Projector identities for a valence-bond solid on an open chain of five sites

H is a sum over bonds i–j of polynomials in x = Sᵢ·Sⱼ (ħ = 1). Enclose its lowest eigenvalue E₀ for
  (a) spins 1/2, 3/2, 2, 3/2, 1/2, with 4x on 1–2, 4–5; 2x² + 16x on 2–3, 3–4
  (b) spins 1, 2, 2, 2, 1, with x on 1–2, 4–5; x³ + 14x² + 64x on 2–3, 3–4
  (c) spins 1/2, 1, 1, 1, 1/2, with x on 1–2, 4–5; x² + 5x on 2–3, 3–4
  (d) spins 1/2, 3/2, 2, 3/2, 1/2, with 4x on 1–2, 4–5; 2x² + 17x on 2–3, 3–4

Bounds are rounded outwards (lower ones down, upper ones up). Percentages come from the rounded numbers as printed.

(a) On a bond of total spin S, x = [S(S+1) − sᵢ(sᵢ+1) − sⱼ(sⱼ+1)]/2, which gives each term's whole spectrum:
bonds | S | x | term
1–2, 4–5 | 1, 2 | −5/4, 3/4 | −5, 3
2–3, 3–4 | 1/2, 3/2, 5/2, 7/2 | −9/2, −3, −1/2, 3 | −63/2, −30, −15/2, 66
The least values give E₀ ≥ 2·(−5) + 2·(−63/2) = −73.

Following Affleck, Kennedy, Lieb and Tasaki, split each spin s into 2s spins ½, put m singlets on each bond, and symmetrize each site. A bond then has S ≤ sᵢ + sⱼ − m. Expanding this state in coherent states shows that its ⟨x⟩ is (sᵢ + 1)(sⱼ + 1) times the mean of Ωᵢ·Ωⱼ for unit vectors with the weight Π(1 − Ωᵢ·Ωⱼ)ᵐ. On a bond in no loop, that mean is −m/(m + 2). In the valence-bond state,
  1–2, 4–5: m = 1 and S ≤ 1, so x = −5/4 and the term is −5
  2–3, 3–4: m = 2 and S ≤ 3/2, so (2x + 9)(x + 3) = 2x² + 15x + 27 vanishes and the term is −27 + x, with ⟨x⟩ = (5/2)·3·(−1/2) = −15/4
This gives ⟨H⟩ = 2·(−5) + 2·(−123/4) = −143/2 = −71.5.

Hence −73 ≤ E₀ ≤ −71.5, a gap of 10% of the combined range of the leftover multiples of x (15). Numerically (uncertified) E₀ ≈ −71.5635, so the lower bound has 96% of the slack.

(b) The spectra are
bonds | S | x | term
1–2, 4–5 | 1, 2, 3 | −3, −1, 2 | −3, −1, 2
2–3, 3–4 | 0, 1, 2, 3, 4 | −6, −5, −3, 0, 4 | −96, −95, −93, 0, 544
The least values give E₀ ≥ 2·(−3) + 2·(−96) = −198.

In the valence-bond state,
  1–2, 4–5: m = 2 and S ≤ 1, so x = −3 and the term is −3
  2–3, 3–4: m = 2 and S ≤ 2, so (x + 6)(x + 5)(x + 3) = x³ + 14x² + 63x + 90 vanishes and the term is −90 + x, with ⟨x⟩ = 3·3·(−1/2) = −9/2
This gives ⟨H⟩ = 2·(−3) + 2·(−189/2) = −195.

Hence −198 ≤ E₀ ≤ −195, a gap of 15% of the combined range of the leftover multiples of x (20). Numerically E₀ ≈ −195.3802, so the lower bound has 87% of the slack.

(c) The spectra are
bonds | S | x | term
1–2, 4–5 | 1/2, 3/2 | −1, 1/2 | −1, 1/2
2–3, 3–4 | 0, 1, 2 | −2, −1, 1 | −6, −4, 6
The least values give E₀ ≥ 2·(−1) + 2·(−6) = −14.

In the valence-bond state,
  1–2, 4–5: m = 1 and S ≤ 1/2, so x = −1 and the term is −1
  2–3, 3–4: m = 1 and S ≤ 1, so (x + 2)(x + 1) = x² + 3x + 2 vanishes and the term is −2 + 2x, with ⟨x⟩ = 2·2·(−1/3) = −4/3
This gives ⟨H⟩ = 2·(−1) + 2·(−14/3) = −34/3 ≤ −11.3333.

Hence −14 ≤ E₀ ≤ −11.3333, a gap of 22% of the combined range of the leftover multiples of x (12). Numerically E₀ ≈ −11.6026, so the lower bound has 90% of the slack.

(d) The spectra are
bonds | S | x | term
1–2, 4–5 | 1, 2 | −5/4, 3/4 | −5, 3
2–3, 3–4 | 1/2, 3/2, 5/2, 7/2 | −9/2, −3, −1/2, 3 | −36, −33, −8, 69
The least values give E₀ ≥ 2·(−5) + 2·(−36) = −82.

In the valence-bond state,
  1–2, 4–5: m = 1 and S ≤ 1, so x = −5/4 and the term is −5
  2–3, 3–4: m = 2 and S ≤ 3/2, so (2x + 9)(x + 3) = 2x² + 15x + 27 vanishes and the term is −27 + 2x, with ⟨x⟩ = (5/2)·3·(−1/2) = −15/4
This gives ⟨H⟩ = 2·(−5) + 2·(−69/2) = −79.

Hence −82 ≤ E₀ ≤ −79, a gap of 10% of the combined range of the leftover multiples of x (30). Numerically E₀ ≈ −79.2300, so the lower bound has 92% of the slack.